Zero-point energy of ⁷⁵As¹⁴N from local energies

The ¹Σ⁺ state of ⁷⁵As¹⁴N, not rotating, is modelled in cm⁻¹ on the whole line by

H = −5.715 d²/dx² + V, V = 49070y² + 2100y³ + 1000y⁴, y = 1 − e⁻ˣ < 1.

Here x = 2(r − 1.638) for a bond length r in Å, and the reduced mass 11.798 u gives the kinetic coefficient K = 5.715. V was fitted to CCSD(T)/def2-TZVPP energies from 1.43 to 1.88 Å (rms error 1 cm⁻¹ about its unrounded minimum) and made to keep a single well outside that range; the rounded numbers define H.

Enclose the lowest eigenvalue E₀, and test the spectroscopic formulas for ⁷⁵As¹⁴N against it. All claims are about this model, not about experiment.

Bounds, including any figure marked "at least", are rounded outwards (lower ones down, upper ones up). Slacks and percentages come from the printed numbers.

Expanding, V = 49070(x² − 0.9572x³ + 0.5395x⁴ + …). Perturbation theory then gives levels Y₀₀ + ωₑ(v + ½) − ωₑxₑ(v + ½)², with ωₑ = 2√(5.715·49070) = 1059.122373, ωₑxₑ = 5.193057 and Dunham's constant Y₀₀ = 0.010813.

A Morse curve D(y − η)² has levels (2v + 1)√(KD)(1 − η) − K(v + ½)². With D = 47989 and η = −0.00024, V minus that curve is about −0.002764 − 23.03y + 1081y² + 2100y³ + 1000y⁴, which is at least −0.13 (lowest at y = 0.010). So

E₀ ≥ √(5.715·47989)·1.00024 − 5.715/4 − 0.13 ≥ 522.2.

For A = d/dx + W(y), H = K A†A + U with U = V − KW² + K(1 − y)dW/dy, so E₀ ≥ min U. A linear W repeats the Morse comparison. A term wy² in W would cancel the 2100y³ at w ≈ 1.98, and keeps U bounded below for |w| < √(1000/5.715) = 13.2. Take

W = −0.47861 + 92.66y + 1.98y²,
U ≈ 528.2428 − 0.02283y − 10.08y² + 2.974y³ + 977.6y⁴.

U has minima 528.2173 at y = −0.072 and 528.2163 at y = 0.071, so E₀ ≥ 528.216. That removes 99% of the Morse bound's slack. It is still 0.057 under the best upper bound below, 528.273494. In an uncertified grid solution the discarded K⟨A†A⟩ accounts for 1.8×10⁻⁵ cm⁻¹, and the rest is the mean of U above the bound.

From above, take φ = exp(−92.23x − 92.7e⁻ˣ). Integrating by parts, 185.4⟨yⁿ⁺¹⟩ = (0.94 − n)⟨yⁿ⟩ + n⟨yⁿ⁻¹⟩, so ⟨y⟩ = 0.005070, ⟨y²⟩ = 0.0053921024, ⟨y³⟩ = 2.387×10⁻⁵ and ⟨y⁴⟩ = 8.699×10⁻⁵. The kinetic energy is 5.715·92.23/2, and

E₀ ≤ ⟨H⟩ ≈ 263.54723 + 264.59047 + 0.05012 + 0.08699, at most 528.2748.

The local energy Hφ/φ ≈ 528.52 − 31.79y − 40.65y² + 2100y³ + 1000y⁴ has variance σ² = 4.1352. Also V ≥ 48000(y + 0.0006)² − 1, which puts E₁ above 1558. Temple's inequality, E₀ ≥ ⟨H⟩ − σ²/(E₁ − ⟨H⟩), then lowers ⟨H⟩ by 4.1352/(1558 − 528.2748) ≈ 0.00402, to E₀ ≥ 528.2707.

Now multiply φ by a polynomial F(y). Any positive ψ gives Barta's bound E₀ ≥ min Hψ/ψ, which is the factorization with W = −ψ′/ψ; a linear program chooses F for it. Temple's bound uses the F of lowest energy (Ritz's). Each slack is the distance below 528.273494, relative to the anharmonic shift |E₀ − ωₑ/2| = 1.29.

degree ≤ | Barta | slack | Temple | slack | Ritz (upper) | time
0 | −1573.9 | 163000% | 528.2707 | 0.22% | 528.2748 | 200 ms
2 | 524.2 | 316% | 528.2709 | 0.20% | 528.2748 | 400 ms
4 | 528.09 | 14% | 528.273489 | 0.00039% | 528.273495 | 400 ms
6 | 528.2666 | 0.53% | 528.273493 | 7.8×10⁻⁵% | 528.273494 | 700 ms
8 | 528.27334 | 0.012% | 528.273493 | 7.8×10⁻⁵% | 528.273494 | 1.4 s

Barta's certificate for degree ≤ 6 is F = 1 + 0.008725y + 0.02223y² − 0.6435y³ − 0.723y⁴ − 0.484y⁵ + 0.82y⁶. Its local energy dips to 528.26691 at y = −0.147, 528.26664 at y = −0.013 and 528.26672 at y = 0.108, while φ has an rms width of 0.073 in y. Sturm's theorem shows that neither F nor (H − 528.2666)(Fφ)/φ has a root with y ≤ 1.

Barta's bound passes Temple's for φ alone at degree 8. For ⁷⁵As¹⁴N the best enclosure is 528.273493 ≤ E₀ ≤ 528.273494 cm⁻¹. Hence ωₑ/2 = 529.56 is too high by at least 1.2, ωₑ/2 − ωₑxₑ/4 = 528.2629 is too low by at least 0.010 and ωₑ/2 − ωₑxₑ/4 + Y₀₀ = 528.273735 is too high by at least 0.00024.

Gaps and ratios use the printed bounds unless stated. Intermediate decimals and uncertified values are each rounded from full precision. The final lower bound is the table's at degree 6, and the worked certificates are lower rungs.